Interpolating in the repulsion: masses 3, 1 and ∞ and charges −1, −0.9 and 4/3

In the 3D continuum (ħ = 1), three particles with masses 3, 1 and ∞ and charges −1, −0.9 and 4/3 have
H = p₁²/6 + p₂²/2 + 0.9/r₁₂ − 4/(3r₁₃) − 1.2/r₂₃.
E is the bottom of the spectrum, with particle 3 fixed.

Final and intermediate bounds are rounded outwards (lower ones down, upper ones up), with their coefficients rounded in the safe direction. Gaps come from the printed bounds.

1. Bazley's bound. Without 0.9/r₁₂ the ground state is exp(−4r₁₃ − 1.2r₂₃), at −8/3 − 0.72 = −254/75, and the next level is 0.54 higher. That alone gives E ≥ −3.3867. The bare ground state has ⟨r₁₂⟩ = 3/8 + 3/2.4 − (3·4² + 7·4·1.2 + 3·1.2²)/(2·5.2³) ≤ 1.320, so by Cauchy–Schwarz 0.9/r₁₂ is at least 0.9/1.320 times its projector. That lifts this one state and leaves the next level where it is.
E ≥ −254/75 + min(0.9/1.320, 0.54) = −427/150 ≥ −2.8467. Let E(c) be the energy with c/r₁₂ as the repulsion. The same value −427/150 already bounds E(0.713), since 0.54·1.320 ≤ 0.713, so the rest of the repulsion has gone unused.

2. A coupling at which nothing binds. Below the threshold, the deeper atom's energy, E(c) would be an eigenvalue (HVZ theorem), with an eigenfunction ψ. Following Lieb, take the inner product of its equation with r₁₃ψ. The p₁² term is positive by Hardy's inequality, particle 2's atom minus E(c) is positive, and particle 1's attraction gives minus its coupling. Adding the same for r₂₃ψ, c⟨(r₁₃ + r₂₃)/r₁₂⟩ is less than the sum of the attractive couplings, and it is at least c by the triangle inequality. At c = 4/3 + 1.2 = 38/15 no eigenvalue can lie below the threshold, so E(38/15) = −8/3.

3. Chords. E(c) is an infimum of linear functions, so it lies above its chords. More is true: after the best dilation a state has √(−⟨H⟩) = (net attraction)/(2√(kinetic energy)), which is linear in c, so their supremum √(−E) is convex and lies below its chords.
On the chord from c = 0 to 38/15, E = E(0.9) gives the far end the weight 0.9/(38/15) = 27/76:
E ≥ −(49/76)·(254/75) − (27/76)·(8/3) = −8923/2850 ≥ −3.1309,
E ≥ −((49/76)·√(254/75) + (27/76)·√(8/3))² ≥ −3.1211.
On the chord from c = 0.713 to 38/15, E = E(0.9) gives the far end the weight (0.9 − 0.713)/(38/15 − 0.713) = 561/5461:
E ≥ −(4900/5461)·(427/150) − (561/5461)·(8/3) ≥ −2.8282,
E ≥ −((4900/5461)·√(427/150) + (561/5461)·√(8/3))² ≥ −2.8280.

4. A trial state. Any state's mean energy bounds E from above. Put r₁₂ = x + y, r₁₃ = x + z, r₂₃ = y + z, with volume r₁₂r₁₃r₂₃ dx dy dz. For the weight exp(−αx − βy − γz), let Π = αβγ. In units of 1/Π³, the overlap (the integral of 1) is 2(α + β + γ)(αβ + αγ + βγ) − 4Π, and the integral of 1/r₁₂ is 2α²β² + (α + β + γ)Π. By parts, ψ = e^(−F) has ⟨p²⟩ = ⟨∇²F⟩/2. Between two exponentials with exponents a, b and a′, b′ at a particle, its p² gives (a + b)(a′ + b′) − (ab′ + a′b)(1 − cos θ), with θ the angle there, and the integral of 1 − cos θ₁ is 4α²(β + γ). Take ψ = φ + χ/4, with φ = exp(−11r₁₃ − r₂₃) and χ = exp(3r₁₂ − 9r₁₃ − 6r₂₃).
φ² has (α, β, γ) = (22, 2, 24), Π = 1056 and overlap 2·48·620 − 4·1056 = 55296. 1/r₁₂ gives 2·44² + 50688 = 54560, 1/r₁₃ gives 2·528² + 50688 = 608256 and 1/r₂₃ gives 2·48² + 50688 = 55296.
Then p₁² gives 11·608256 = 6690816 and p₂² gives 55296. The kinetic energy is (1/6)·6690816 + (1/2)·55296 = 1142784 and the net attraction is −0.9·54560 + (4/3)·608256 + 1.2·55296 = 828259.2.
φχ has (α, β, γ) = (17, 4, 27), Π = 1836 and overlap 2·48·635 − 4·1836 = 53616. 1/r₁₂ gives 2·68² + 88128 = 97376, 1/r₁₃ gives 2·459² + 88128 = 509490 and 1/r₂₃ gives 2·108² + 88128 = 111456. The three 1 − cos θ give 35836, 2816 and 61236.
Then p₁² gives 66·53616 + 33·35836 = 4721244 and p₂² gives 3·53616 + 3·2816 = 169296. The kinetic energy is (1/6)·4721244 + (1/2)·169296 = 871522 and the net attraction is −0.9·97376 + (4/3)·509490 + 1.2·111456 = 725428.8.
χ² has (α, β, γ) = (12, 6, 30), Π = 2160 and overlap 2·48·612 − 4·2160 = 50112. 1/r₁₂ gives 2·72² + 103680 = 114048, 1/r₁₃ gives 2·360² + 103680 = 362880 and 1/r₂₃ gives 2·180² + 103680 = 168480.
Then p₁² gives −3·114048 + 9·362880 = 2923776 and p₂² gives −3·114048 + 6·168480 = 668736. The kinetic energy is (1/6)·2923776 + (1/2)·668736 = 821664 and the net attraction is −0.9·114048 + (4/3)·362880 + 1.2·168480 = 583372.8.
Relative to φ², the other two have the weights (1/2)·(88/153)³ ≈ 0.09513575 and (1/16)·(22/45)³ ≈ 0.007303155. The sums are about 60762.774 for the norm, 1231697.6 for the kinetic energy and 901533.87 for the attraction.
Multiplying the exponents by λ gives ⟨H⟩ ≤ 20.2706λ² − 14.8369λ. At λ ≈ 0.3660, E ≤ −14.8369²/(4·20.2706) ≤ −2.7149.

Result: −2.8280 ≤ E ≤ −2.7149. Relative to the threshold's magnitude, 8/3, the gaps are 25.2% (no repulsion), 4.9% (Bazley), 15.6% (chord from 0), 15.2% (its square-root form), 4.2% (chord from 0.713) and 4.2% (square-root chord from 0.713). A large basis gives −2.7171 (uncertified), 0.1109 above the lower bound and 0.0022 below the upper. The last particle's binding energy is between 0.0482 and 0.1614.

Second case. Three particles with masses 3, 1 and ∞ and charges −1, −1.1 and 4/3 have
H = p₁²/6 + p₂²/2 + 1.1/r₁₂ − 4/(3r₁₃) − 22/(15r₂₃).

1. Bazley's bound. Without 1.1/r₁₂ the ground state is exp(−4r₁₃ − 22r₂₃/15), at −8/3 − 242/225 = −842/225, and the next level is 121/150 higher. That alone gives E ≥ −3.7423. The bare ground state has ⟨r₁₂⟩ = 3/8 + 3/(44/15) − (3·4² + 7·4·(22/15) + 3·(22/15)²)/(2·(82/15)³) ≤ 1.106, so by Cauchy–Schwarz 1.1/r₁₂ is at least 1.1/1.106 times its projector.
E ≥ −842/225 + min(1.1/1.106, 121/150) = −1321/450 ≥ −2.9356. The same value −1321/450 already bounds E(0.893), since (121/150)·1.106 ≤ 0.893, so the rest of the repulsion has gone unused.

2. A coupling at which nothing binds. At c = 4/3 + 22/15 = 2.8 no eigenvalue can lie below the threshold, so E(2.8) = −8/3.

3. Chords.
On the chord from c = 0 to 2.8, E = E(1.1) gives the far end the weight 1.1/2.8 = 11/28:
E ≥ −(17/28)·(842/225) − (11/28)·(8/3) ≥ −3.3197,
E ≥ −((17/28)·√(842/225) + (11/28)·√(8/3))² ≥ −3.2981.
On the chord from c = 0.893 to 2.8, E = E(1.1) gives the far end the weight (1.1 − 0.893)/(2.8 − 0.893) = 207/1907:
E ≥ −(1700/1907)·(1321/450) − (207/1907)·(8/3) ≥ −2.9064,
E ≥ −((1700/1907)·√(1321/450) + (207/1907)·√(8/3))² ≥ −2.9058.

4. A trial state. Take ψ = φ + χ/2, with φ = exp(−9r₁₃ − r₂₃) and χ = exp(3r₁₂ − 9r₁₃ − 6r₂₃).
φ² has (α, β, γ) = (18, 2, 20), Π = 720 and overlap 2·40·436 − 4·720 = 32000. 1/r₁₂ gives 2·36² + 28800 = 31392, 1/r₁₃ gives 2·360² + 28800 = 288000 and 1/r₂₃ gives 2·40² + 28800 = 32000.
Then p₁² gives 9·288000 = 2592000 and p₂² gives 32000. The kinetic energy is (1/6)·2592000 + (1/2)·32000 = 448000 and the net attraction is −1.1·31392 + (4/3)·288000 + (22/15)·32000 = 5946032/15.
φχ has (α, β, γ) = (15, 4, 25), Π = 1500 and overlap 2·44·535 − 4·1500 = 41080. 1/r₁₂ gives 2·60² + 66000 = 73200, 1/r₁₃ gives 2·375² + 66000 = 347250 and 1/r₂₃ gives 2·100² + 66000 = 86000. The three 1 − cos θ give 26100, 2560 and 47500.
Then p₁² gives 54·41080 + 27·26100 = 2923020 and p₂² gives 3·41080 + 3·2560 = 130920. The kinetic energy is (1/6)·2923020 + (1/2)·130920 = 552630 and the net attraction is −1.1·73200 + (4/3)·347250 + (22/15)·86000 = 1525840/3.
χ² has (α, β, γ) = (12, 6, 30), Π = 2160 and overlap 2·48·612 − 4·2160 = 50112. 1/r₁₂ gives 2·72² + 103680 = 114048, 1/r₁₃ gives 2·360² + 103680 = 362880 and 1/r₂₃ gives 2·180² + 103680 = 168480.
Then p₁² gives −3·114048 + 9·362880 = 2923776 and p₂² gives −3·114048 + 6·168480 = 668736. The kinetic energy is (1/6)·2923776 + (1/2)·668736 = 821664 and the net attraction is −1.1·114048 + (4/3)·362880 + (22/15)·168480 = 605491.2.
Relative to φ², the other two have the weights (12/25)³ = 0.110592 and (1/4)·(1/3)³ = 1/108. The sums are about 37007.1 for the norm, 516724 for the kinetic energy and 458257 for the attraction.
Multiplying the exponents by λ gives ⟨H⟩ ≤ 13.9629λ² − 12.3829λ. At λ ≈ 0.4434, E ≤ −12.3829²/(4·13.9629) ≤ −2.7454.

Result: −2.9058 ≤ E ≤ −2.7454. Relative to the threshold's magnitude, 8/3, the gaps are 37.4% (no repulsion), 7.1% (Bazley), 21.5% (chord from 0), 20.7% (its square-root form), 6.0% (chord from 0.893) and 6.0% (square-root chord from 0.893). A large basis gives −2.7477 (uncertified). The last particle's binding energy is between 0.0787 and 0.2392.